Spectral gap of a quantum graph with twelve vertices and 14 wires

The wires are AB, AD, BE, BJ, CF, CK, DF, DI, GH, HI, HL of length 1; AC, FG, GI of length 3. The Hamiltonian is −d²/dx², with ψ continuous and outgoing slopes that add up to zero at each vertex, so λ₁ = 0. Bound the gap λ₂. How far does it rise when two vertices are merged?

Bounds are rounded outwards (lower ones down, upper ones up). Percentages and ratios come from the printed bounds.

Cutting AB, BE, BJ, CK or HL disconnects the graph, so rearrangement compares it only with an interval of the same length 20 (Nicaise): λ₂ ≥ π²/400 ≥ 0.0246.

From above, take ψ linear on each wire, with A = 6, B = 10, C = 3, D = 1, E = 11, F = 0, G = −7, H = −7, I = −5, J = 11, K = 3, L = −8.

wire | ℓ | ∫ψ′² | ∫ψ | ∫ψ²
AB | 1 | 16 | 8 | 196/3
AC | 3 | 3 | 27/2 | 63
AD | 1 | 25 | 7/2 | 43/3
BE | 1 | 1 | 21/2 | 331/3
BJ | 1 | 1 | 21/2 | 331/3
CF | 1 | 9 | 3/2 | 3
CK | 1 | 0 | 3 | 9
DF | 1 | 1 | 1/2 | 1/3
DI | 1 | 36 | −2 | 7
FG | 3 | 49/3 | −21/2 | 49
GH | 1 | 0 | −7 | 49
GI | 3 | 4/3 | −18 | 109
HI | 1 | 4 | −6 | 109/3
HL | 1 | 1 | −15/2 | 169/3
all | 20 | 344/3 | 0 | 2047/3

Its mean is zero, so λ₂ ≤ (344/3)/(2047/3) = 344/2047 ≤ 0.1681.

On all such functions, ∫ψ′² − 0.15∫ψ² has the diagonal (2.083, 2.85, 2.083, 2.85, 0.95, 2.083, 1.317, 2.85, 2.083, 0.95, 0.95, 0.95) and the off-diagonals −1.025 for ℓ = 1 and −0.4083 for ℓ = 3. Of its pivots 2.08, 2.35, 1.99, 2.21, 0.474, 0.896, 1.13, 1.92, −0.564, 0.555, 0.606, 0.147, one is negative, so these functions' gap exceeds 0.15. The rest of a general ψ vanishes at the vertices, adds its energy without a cross term, and costs at least π²/9. By Cauchy–Schwarz, 1/λ₂ ≤ 1/0.15 + 9/π², so λ₂ ≥ 0.1319. Dividing the wires into equal elements, the same two arguments give:

length | nodes | lower | upper | width/upper | time
1 | 18 | 0.1569 | 0.1595 | 1.6% | 2 ms
1/2 | 38 | 0.15730 | 0.15794 | 0.41% | 2 ms
1/4 | 78 | 0.15739 | 0.15755 | 0.10% | 4 ms
1/8 | 158 | 0.157412 | 0.157452 | 0.025% | 20 ms

On a wire of length ℓ, a solution of energy k² is fixed by its end values, which allows an exact count. The number of levels below k² is Σ⌊kℓ/π⌋ plus the number of negative Gaussian pivots of the vertex matrix with diagonal Σ cot kℓ and off-diagonals −1/sin kℓ.

Here every kℓ is below π, so only the pivots count.

k | pivots, A to L | count
0.39676 | 5.17, 5.87, 4.90, 5.49, 1.17, 2.07, 2.63, 4.61, −2.73, 0.861, 1.41, 3.7×10⁻⁵ | 1
0.39677 | 5.17, 5.87, 4.90, 5.49, 1.17, 2.07, 2.63, 4.61, −2.73, 0.861, 1.41, −0.00022 | 2

The count alone gives 0.1574184 ≤ λ₂ ≤ 0.1574265, and its lower bound is 6.4 times the first one.

Merging is one constraint, so the new gap lies between λ₂ and λ₃. The same count gives λ₃ ≤ 0.3071, and is repeated for eight of the 66 pairs, starting where the trial ψ differs most.

merged | trial ψ at its vertices | new λ₂ ≥ | new λ₂ ≤ | change of midpoint
E with L | 11, −8 | 0.26933 | 0.26934 | +71%
E with I | 11, −5 | 0.25494 | 0.25495 | +62%
F with J | 0, 11 | 0.18975 | 0.18976 | +21%
B with D | 10, 1 | 0.21188 | 0.21189 | +35%
I with K | −5, 3 | 0.18019 | 0.18020 | +14%
A with E | 6, 11 | 0.17055 | 0.17056 | +8.3%
C with D | 3, 1 | 0.16232 | 0.16233 | +3.1%
C with K | 3, 3 | 0.15751 | 0.15752 | +0.06%

Among these, the largest rise is 71%, for E with L.